The best order of 5 unequal inverse-square repellers in a linear harmonic trap

5 classical particles move on the x axis: 1 of kind A (charge q = 1, trap energy 0.5x²), 2 of kind B (charge q = 2, trap energy 0.5x²), 1 of kind C (charge q = 3, trap energy 0.5x²) and 1 of kind D (charge q = 6, trap energy 0.5x²). A pair at distance r adds qq′/r². Find the order in the ground state, and enclose its energy E₀.

Bounds, including the cost of other orders, are rounded outwards (lower ones down, upper ones up), and the closest rival's energy down and its slack up. Percentages come from the printed bounds.

Clusters first. Write each trap energy as kx²/2. The k total 5, so Lagrange's identity bounds the trap energy below by Σ_pairs kk′r²/10, and each pair can be minimized alone.
pair | number | energy | best r | minimum
AB | 2 | (1/10)r² + 2/r² | 2.115 | 0.8944
AC | 1 | (1/10)r² + 3/r² | 2.34 | 1.0954
AD | 1 | (1/10)r² + 6/r² | 2.783 | 1.5492
BB | 1 | (1/10)r² + 4/r² | 2.515 | 1.2649
BC | 2 | (1/10)r² + 6/r² | 2.783 | 1.5492
BD | 2 | (1/10)r² + 12/r² | 3.31 | 2.1909
CD | 1 | (1/10)r² + 18/r² | 3.663 | 2.6833
So E₀ ≥ 15.86. The sum of a triple's three such pair energies has the minimum (certified as below) BAB 3.464 (×1), BAC 3.932 (×2), BAD 4.991 (×2), CAD 5.630 (×1), BBC 5.226 (×1), BBD 6.524 (×1), CBD 7.249 (×2). Each pair lies in 3 triples, and dividing the total by 3 gives E₀ ≥ 17.72. The 5 clusters of 4, divided by 3, give 19.84.

In a fixed order each pair energy is convex in x′ − x, so it lies above its tangent at trial positions, a constant force 2qq′/r³. The particles then decouple. With G the net force on one from the others, minimizing kx²/2 − Gx gives E ≥ E_trial − Σ (kx − G)²/(2k) for that whole order. Take CBABD at −2.95, −1.23, −0.08, 1.06, 3.21. For each later particle, a row gives the distance, the pair energy and the force on that particle.
C₁ | 1.72, 2.0281, 2.358 | 2.87, 0.3642, 0.254 | 4.01, 0.3731, 0.186 | 6.16, 0.4744, 0.154
B₂ | 1.15, 1.5123, 2.63 | 2.29, 0.7628, 0.666 | 4.44, 0.6087, 0.274
A₃ | 1.14, 1.5389, 2.7 | 3.29, 0.5543, 0.337
B₄ | 2.15, 2.596, 2.415
particle | G | kx | slack
C₁ | −2.952 | −2.95 | 2.00×10⁻⁶
B₂ | −1.212 | −1.23 | 0.000162
A₃ | −0.153 | −0.08 | 0.00266
B₄ | 1.137 | 1.06 | 0.00296
D₅ | 3.18 | 3.21 | 0.000450
The rows' pair energies sum to 3.2398 + 2.8838 + 2.0932 + 2.596, and the trap adds 10.8248. The minimum for CBABD is therefore in [21.6313, 21.6377].

trial for CBABD | lower | upper | gap/E₀
equal spacing 1.5 from −3, matched to the equilibrium | −20 | 24 | 203%
equilibrium rounded to 0.1 | 20.96 | 21.68 | 3.3%
equilibrium rounded to 0.01 | 21.6313 | 21.6377 | 0.030%
equilibrium rounded to 0.001 | 21.637242 | 21.637294 | 0.00024%
Measured from the final upper bound, the cluster bounds leave 27%, 18% and 8.3%.

The closest rival, CBBAD, taken at −3.03, −1.31, 0.05, 1.2, 3.09, has the unbalanced forces 0.025, −0.047, 0.057, −0.015, −0.019, so it can't go below its energy less its slack, 21.843 − 0.004 = 21.839. Certifying all 30 orders (up to reflection) at their equilibria, in interval arithmetic, took 0.04 s. The table has the lowest 14 and the highest two.
rank | order | spacings | E, at least
1 | CBABD | 1.72, 1.15, 1.15, 2.14 | 21.637290
2 | CBBAD | 1.72, 1.36, 1.15, 1.89 | 21.842
3 | CABBD | 1.49, 1.13, 1.37, 2.14 | 22.013
4 | BCABD | 1.66, 1.29, 1.15, 2.14 | 22.561
5 | BBACD | 1.50, 1.15, 1.28, 2.34 | 22.81
6 | BCBAD | 1.65, 1.52, 1.14, 1.89 | 22.83
7 | BBCAD | 1.49, 1.51, 1.29, 1.90 | 23.11
8 | BABCD | 1.29, 1.11, 1.51, 2.33 | 23.33
9 | BACBD | 1.29, 1.25, 1.52, 2.14 | 23.34
10 | ACBBD | 1.31, 1.51, 1.36, 2.13 | 24.24
11 | BDABC | 1.97, 1.60, 1.16, 1.71 | 24.60
12 | ABBCD | 1.18, 1.34, 1.51, 2.32 | 24.62
13 | ABCBD | 1.18, 1.49, 1.52, 2.13 | 24.70
14 | BBADC | 1.50, 1.15, 1.58, 2.23 | 24.89
29 | ACDBB | 1.28, 2.00, 1.80, 1.47 | 28.66
30 | ABDCB | 1.16, 1.78, 2.01, 1.61 | 28.77
The first equilibrium's energy is at most 21.637291. So 21.637290 ≤ E₀ ≤ 21.637291, and the ground state is CBABD. Any inequivalent order costs at least 0.20 more, about 0.92% of E₀.